Smearing bounds for an electron gas in three bands

Point charges Z fill space on a rigid background of charge density −3/(4πr_s³), with Coulomb forces, in Hartree units. We bound the ground-state energy per particle, ε, at r_s = 0.3, 2, 20 and 80.

Species | Fixed share | Z | Principal masses | Statistics
A | 0.6 | 1 | 1, 1, 5 | Fermi, twelve flavours
B | 0.1 | 1 | 2, 2, 10 | Fermi, six flavours
C | 0.3 | 1 | 4, 4, 8 | Fermi, eight flavours

Bounds are rounded outwards (lower ones down, upper ones up) unless marked ≈, and each species' trial energy is rounded up. Gaps come from the printed numbers.

Following Lieb and Narnhofer, smear each charge over a radius R, with a share Q(y) of it within yR. By Newton's theorem that lowers the repulsion, and with the self-energies Z²α/R added the electrostatic energy is positive. Here α = (1 + ∫₀¹Q²/y² dy)/2. The background costs ZβR²/(2r_s³) more, with β = ∫₀¹y² dQ. The best R = r_s∛(Zα/β) bounds the potential energy by −cZ^(5/3)/r_s, where c = (3/2)∛(α²β).

(a) The density ∝ (1 + y³)(1 − y³)/y has Q = (4/3)y² − (1/3)y⁸, so Q²/y² = (16/9)y² − (8/9)y⁸ + (1/9)y¹⁴. Then 2α = 1 + 16/27 − 8/81 + 1/135 = 608/405, and β = 2/3 − 4/15 = 2/5. So ∛(α/β) = 1.233 and c ≤ 0.9129.

(b) The density ∝ (1 + 3y³)/y² has Q = (4/7)y + (3/7)y⁴, so Q²/y² = 16/49 + (24/49)y³ + (9/49)y⁶. Then 2α = 1 + 16/49 + 6/49 + 9/343 = 506/343, and β = 4/21 + 2/7 = 10/21. So ∛(α/β) = 1.157 and c ≤ 0.9563.

(c) The density ∝ (1 + 4y)(1 − y³)/y has Q = (15/29)y² + (40/29)y³ − (6/29)y⁵ − (20/29)y⁶, so Q²/y² = (225/841)y² + (1200/841)y³ + (1600/841)y⁴ − (180/841)y⁵ − (1080/841)y⁶ − (1600/841)y⁷ + (36/841)y⁸ + (240/841)y⁹ + (400/841)y¹⁰. Then 2α = 1 + 75/841 + 300/841 + 320/841 − 30/841 − 1080/5887 − 200/841 + 4/841 + 24/841 + 400/9251 = 93638/64757, and β = 15/58 + 24/29 − 30/203 − 15/29 = 171/406. So ∛(α/β) = 1.197 and c ≤ 0.9058.

The uniform ball has α = β = 3/5 and c = 9/10, the best of these. Ideal Fermi seas, with the masses' geometric mean, bound the kinetic energy by (0.6 × 0.13922 + 0.1 × 0.033464 + 0.3 × 0.038992)/r_s² ≈ 0.098576/r_s². From above, fermions take the best of a Fermi sea, a polarized one and a polarized determinant of Gaussians on a bcc lattice. The species are either mixed but independent, or apart in neutral domains, and the table has each one's energy per particle.

r_s | 0.3 | 2 | 20 | 80
ε ≥, (a) | −1.948 | −0.4319 | −0.04540 | −0.01140
ε ≥, (b) | −2.093 | −0.4536 | −0.04757 | −0.01194
ε ≥, (c) | −1.925 | −0.4283 | −0.04505 | −0.01131
ε ≥, uniform balls | −1.905 | −0.4254 | −0.04476 | −0.01124
A mixed | 0.876 (sea) | −0.0658 (sea) | −0.02666 (crystal) | −0.00805 (crystal)
B mixed | −0.093 (sea) | −0.1071 (crystal) | −0.01757 (crystal) | −0.00479 (crystal)
C mixed | −0.204 (sea) | −0.1679 (crystal) | −0.02579 (crystal) | −0.00697 (crystal)
ε ≤, mixed | 0.456 | −0.1005 | −0.02549 | −0.00740
A apart | 1.379 (sea) | −0.0704 (sea) | −0.03042 (crystal) | −0.00939 (crystal)
B apart | 0.724 (sea) | −0.1449 (polarized) | −0.03460 (crystal) | −0.00992 (crystal)
C apart | 0.015 (sea) | −0.2078 (crystal) | −0.03713 (crystal) | −0.01024 (crystal)
ε ≤, apart | 0.905 | −0.1190 | −0.03285 | −0.00969
best gap/(0.9/r_s) | 79% | 68% | 26% | 14%